A particle on a ring of seven sites with two leads

A particle hops with amplitude −1 along the bonds 1–2, 1–7, 2–3, 3–4, 4–5, 5–6, 6–7, and along semi-infinite chains: one at site 1 and one at site 5. The graph's sites have energies ε, and the chains' sites 0. Is the bottom of the spectrum, E₀, a bound state below the band edge −2?
  (a) ε = (0, 0, 0, 0, 0, 0, 0)
  (b) ε = (0, −1, −1, 1, 0, 1, 0)
  (c) ε = (−1, 1, 0, 0, 0, 0, 1)
  (d) ε = (0, 1, 0, 0, −1, 0, 1)

Bounds are rounded outwards (lower ones down, upper ones up). Percentages come from the rounded numbers as printed.

(a) No hopping is positive, so for any positive ψ, H minus the ratios Hψ/ψ is a sum of squares. The least ratio is therefore a lower bound, even if ψ is not normalizable. Let ψ change by a factor x with each step out along a chain, where the ratio is then −x − 1/x. With x = 5/8 and ψ = (30, 23, 21, 23, 30, 25, 25), Hψ on the graph is
  −23 − 25 − 75/4 = −267/4, −30 − 21 = −51, −23 − 23 = −46, −21 − 30 = −51, −23 − 25 − 75/4 = −267/4, −30 − 25 = −55, −30 − 25 = −55
The least ratio is −89/40 there and −89/40 outside, so E₀ ≥ −2.225.

For an upper bound, take x = 2/3 and ψ = (9, 7, 6, 7, 9, 7, 7). A chain at site i has the amplitudes ψᵢx, ψᵢx², …, which add ψᵢ²x²/(1 − x²) to the squared norm and −2ψᵢ²x/(1 − x²) to the energy. Over the chains Σψᵢ² = 162, so ⟨H⟩ = [−2(63 + 63 + 42 + 42 + 63 + 63 + 49) − 162·(12/5)]/[394 + 162·(4/5)] = −2897/1309 ≤ −2.2131. As that is below −2, the particle binds.

Hence −2.225 ≤ E₀ ≤ −2.2131, a gap of 5.6% of the trial state's binding energy (2.2131 − 2 = 0.2131). Numerically (uncertified) E₀ ≈ −2.2155, so the lower bound has 80% of the slack.

(b) With x = 1/2 and ψ = (16, 24, 21, 8, 6, 4, 8), Hψ is
  −24 − 8 − 8 = −40, −24 − 16 − 21 = −61, −21 − 24 − 8 = −53, 8 − 21 − 6 = −19, −8 − 4 − 3 = −15, 4 − 6 − 8 = −10, −16 − 4 = −20
The least ratio is −61/24 there and −5/2 outside, so E₀ ≥ −61/24 ≥ −2.5417.

For an upper bound, take x = 1/2 and ψ = (6, 9, 8, 3, 2, 1, 3). Over the chains Σψᵢ² = 40, so ⟨H⟩ = [−2(54 + 18 + 72 + 24 + 6 + 2 + 3) − 81 − 64 + 9 + 1 − 40·(4/3)]/[204 + 40·(1/3)] = −1639/652 ≤ −2.5138. As that is below −2, the particle binds.

Hence −2.5417 ≤ E₀ ≤ −2.5138, a gap of 5.4% of the trial state's binding energy (2.5138 − 2 = 0.5138). Numerically E₀ ≈ −2.5176, so the lower bound has 86% of the slack.

(c) With x = 5/9 and ψ = (30, 12, 9, 9, 11, 10, 12), Hψ is
  −30 − 12 − 12 − 50/3 = −212/3, 12 − 30 − 9 = −27, −12 − 9 = −21, −9 − 11 = −20, −9 − 10 − 55/9 = −226/9, −11 − 12 = −23, 12 − 30 − 10 = −28
The least ratio is −106/45 there and −106/45 outside, so E₀ ≥ −106/45 ≥ −2.3556.

For an upper bound, take x = 4/7 and ψ = (8, 3, 2, 2, 2, 2, 3). Over the chains Σψᵢ² = 68, so ⟨H⟩ = [−2(24 + 24 + 6 + 4 + 4 + 4 + 6) − 64 + 9 + 9 − 68·(56/33)]/[98 + 68·(16/33)] = −5039/2161 ≤ −2.3317. As that is below −2, the particle binds.

Hence −2.3556 ≤ E₀ ≤ −2.3317, a gap of 7.2% of the trial state's binding energy (2.3317 − 2 = 0.3317). Numerically E₀ ≈ −2.3350, so the lower bound has 86% of the slack.

(d) With x = 1/2 and ψ = (3, 2, 4, 8, 16, 8, 4), Hψ is
  −2 − 4 − 3/2 = −15/2, 2 − 3 − 4 = −5, −2 − 8 = −10, −4 − 16 = −20, −16 − 8 − 8 − 8 = −40, −16 − 4 = −20, 4 − 3 − 8 = −7
The least ratio is −5/2 there and −5/2 outside, so E₀ ≥ −5/2 = −2.5.

For an upper bound, take x = 1/2 and ψ = (1, 1, 2, 4, 8, 4, 1). Over the chains Σψᵢ² = 65, so ⟨H⟩ = [−2(1 + 1 + 2 + 8 + 32 + 32 + 4) + 1 − 64 + 1 − 65·(4/3)]/[103 + 65·(1/3)] = −463/187 ≤ −2.4759. As that is below −2, the particle binds.

Hence −2.5 ≤ E₀ ≤ −2.4759, a gap of 5.1% of the trial state's binding energy (2.4759 − 2 = 0.4759). Numerically E₀ ≈ −2.4831, so the lower bound has 70% of the slack.